Ground-space overlaps and the gap of a qubit chain with a matrix-product ground state

On an infinite chain with the states |0⟩, |1⟩, Ω has amplitudes ⋯A(s₁)A(s₂)⋯, where
A(0) = [[1,0,0], [0,2,0], [0,0,0]]
A(1) = [[0,1,0], [0,0,2], [1,0,0]]
In H = Σhᵢ, each h projects 4 adjacent sites on the kernel of their density matrix in Ω. Bound the bulk gap Δ.

All bounds are rounded outwards (lower ones down, upper ones up). Percentages come from the printed bounds.

The entries of A(s₁)A(s₂)A(s₃)A(s₄) give the 4-site states that occur in Ω:
(1,1): |0000⟩ + 2|0111⟩ + 4|1011⟩ + 2|1110⟩
(1,2): |0001⟩ + 2|0010⟩ + 4|0100⟩ + 8|1000⟩ + 2|1111⟩
(1,3): 2|0011⟩ + 4|0101⟩ + 8|1001⟩
(2,1): 8|0011⟩ + 4|0110⟩ + 2|1100⟩
(2,2): 16|0000⟩ + 4|0111⟩ + 2|1101⟩ + 4|1110⟩
(2,3): 16|0001⟩ + 4|1111⟩
(3,1): |1000⟩ + 2|1111⟩
(3,2): |1001⟩ + 2|1010⟩ + 4|1100⟩
(3,3): 2|1011⟩ + 4|1101⟩
They span 9 of 16 dimensions. Products of length 4 span all 3×3 matrices and 5 sites have exactly 9 zero-energy states. So on any longer stretch those differ only by their end indices, and Ω is the infinite chain's only one.

Lower bounds. Let εₘ be the least nonzero level of m consecutive terms with open ends. Terms more than 3 apart commute, so their products are ≥ 0, and ‖h‖ ≤ 1. Squaring the block and adding its translates, as Knabe did, then gives Δ ≥ (mεₘ − 3²)/(m − 3), which no length below makes positive. A semidefinite program also finds a γ for which H² − γH splits into positive m-term pieces and positive distant products, so Δ ≥ γ.
m | largest matrix | εₘ ≥ | unknowns in the program | γ | seconds
4 | 43 | 0.1292 | 532 | fails (≈ −0.086) | 0.1
5 | 86 | 0.1728 | 2420 | 0.229 | 4
6 | 171 | 0.2199 | – | not run | 0.06
7 | 342 | 0.2681 | – | not run | 0.2
8 | 683 | 0.3115 | – | not run | 1

The transfer map E(X) = ΣA(s)XA(s)ᵀ is [[1,1,0], [0,4,4], [1,0,0]] on X₁₁,X₂₂,X₃₃ and [[2,2,0], [0,0,2], [1,0,0]] on X₁₂,X₂₃,X₃₁ (likewise transposed). From (x³ − 2x² − 4)²(x³ − 5x² + 4x − 4) = 0 its top eigenvalue is λ = 4.284, with left eigenvector L = diag(1, 3.518, 3.284) and right R = diag(1, 3.284, 0.2334). The next in modulus is 2.59, so the correlation length is 1.99.

Inner products of n-site ground states are entries of Eⁿ, here block by block:
E²: [[1,5,4], [4,16,16], [1,1,0]]; [[4,4,4], [2,0,0], [2,2,0]]
E³: [[5,21,20], [20,68,64], [1,5,4]]; [[12,8,8], [4,4,0], [4,4,4]]
They fix δ = ‖G_XY G_YZ − G_XYZ‖, where G projects on the zero-energy states of adjacent stretches X, Y, Z. Following Fannes, Nachtergaele and Werner, cover the chain by blocks XY of m terms, s = |X| = |Z| sites apart. Each is at least εₘ(1 − G), and those projectors add up to an operator with gap at least 1 − 2δ. Averaging over the s placements gives Δ ≥ (s/m)εₘ(1 − 2δ):
4+3+4 sites: δ ≤ 0.431, Δ ≥ (4/4)·0.1292·0.138 ≥ 0.0178
4+4+4 sites: δ ≤ 0.237, Δ ≥ (4/5)·0.1728·0.526 ≥ 0.0727
5+4+5 sites: δ ≤ 0.236, Δ ≥ (5/6)·0.2199·0.528 ≥ 0.0967
5+5+5 sites: δ ≤ 0.154, Δ ≥ (5/7)·0.2681·0.692 ≥ 0.132
6+5+6 sites: δ ≤ 0.153, Δ ≥ (6/8)·0.3115·0.694 ≥ 0.162
Nachtergaele's martingale method instead sorts an excitation by the leftmost site Z at which it leaves the ground space. If YZ has n sites and m terms, X is infinite and δ√n < 1, then Δ ≥ εₘ(1 − δ√n)²/m:
∞+6+1 sites: δ ≤ 0.107, δ√7 ≤ 0.284, Δ ≥ 0.1292·0.716²/4 ≥ 0.0165
∞+7+1 sites: δ ≤ 0.0637, δ√8 ≤ 0.181, Δ ≥ 0.1728·0.819²/5 ≥ 0.0231
∞+8+1 sites: δ ≤ 0.0388, δ√9 ≤ 0.117, Δ ≥ 0.2199·0.883²/6 ≥ 0.0285
∞+9+1 sites: δ ≤ 0.0237, δ√10 ≤ 0.075, Δ ≥ 0.2681·0.925²/7 ≥ 0.0327
∞+10+1 sites: δ ≤ 0.0144, δ√11 ≤ 0.048, Δ ≥ 0.3115·0.952²/8 ≥ 0.0352

One site has density matrix [[0.827,0], [0,0.173]]. A single mode Σₓe^(ikx)(Oₓ − ⟨O⟩)Ω is orthogonal to Ω, so Δ is at most its energy f/S, where f and S are the Fourier sums over all x of ⟨O₀†HOₓ⟩ and of the connected Cₓ = ⟨O₀†Oₓ⟩. Cₓ and S come from unrounded values. Leaving out each O that repeats a bound:
O | ⟨O⟩ | C₀, C₁, C₂ | f | k | S | Δ ≤
|0⟩⟨0| | 0.827 | 0.143, 0.0757, 0.0349 | 0.259 + 0.212 cos k + 0.104 cos 2k − 0.00734 cos 3k | 0 | 0.365 | 1.56
|0⟩⟨1| | 0 | 0.173, 0.0269, 0.0394 | 0.309 − 0.123 cos k + 0.0296 cos 2k + 0.0450 cos 3k | 0 | 0.518 | 0.504
|1⟩⟨0| | 0 | 0.827, 0.0269, 0.0394 | 1.466 − 0.6581 cos k − 0.1903 cos 2k − 0.01936 cos 3k | 0 | 1.173 | 0.511
Optimizing a plane wave of one tensor that replaces the A's on 1, 2, 3, 4, 5, 6 sites (9, 18, 36, 72, 144, 288 parameters, 0.6 s) gives Δ ≤ 0.311, 0.310, 0.309, 0.308, 0.308, 0.308 at k = 0.

So 0.229 ≤ Δ ≤ 0.308, a width of 26% of the upper bound. Overlapping blocks reach 53% of the upper bound, and the martingale method 11%.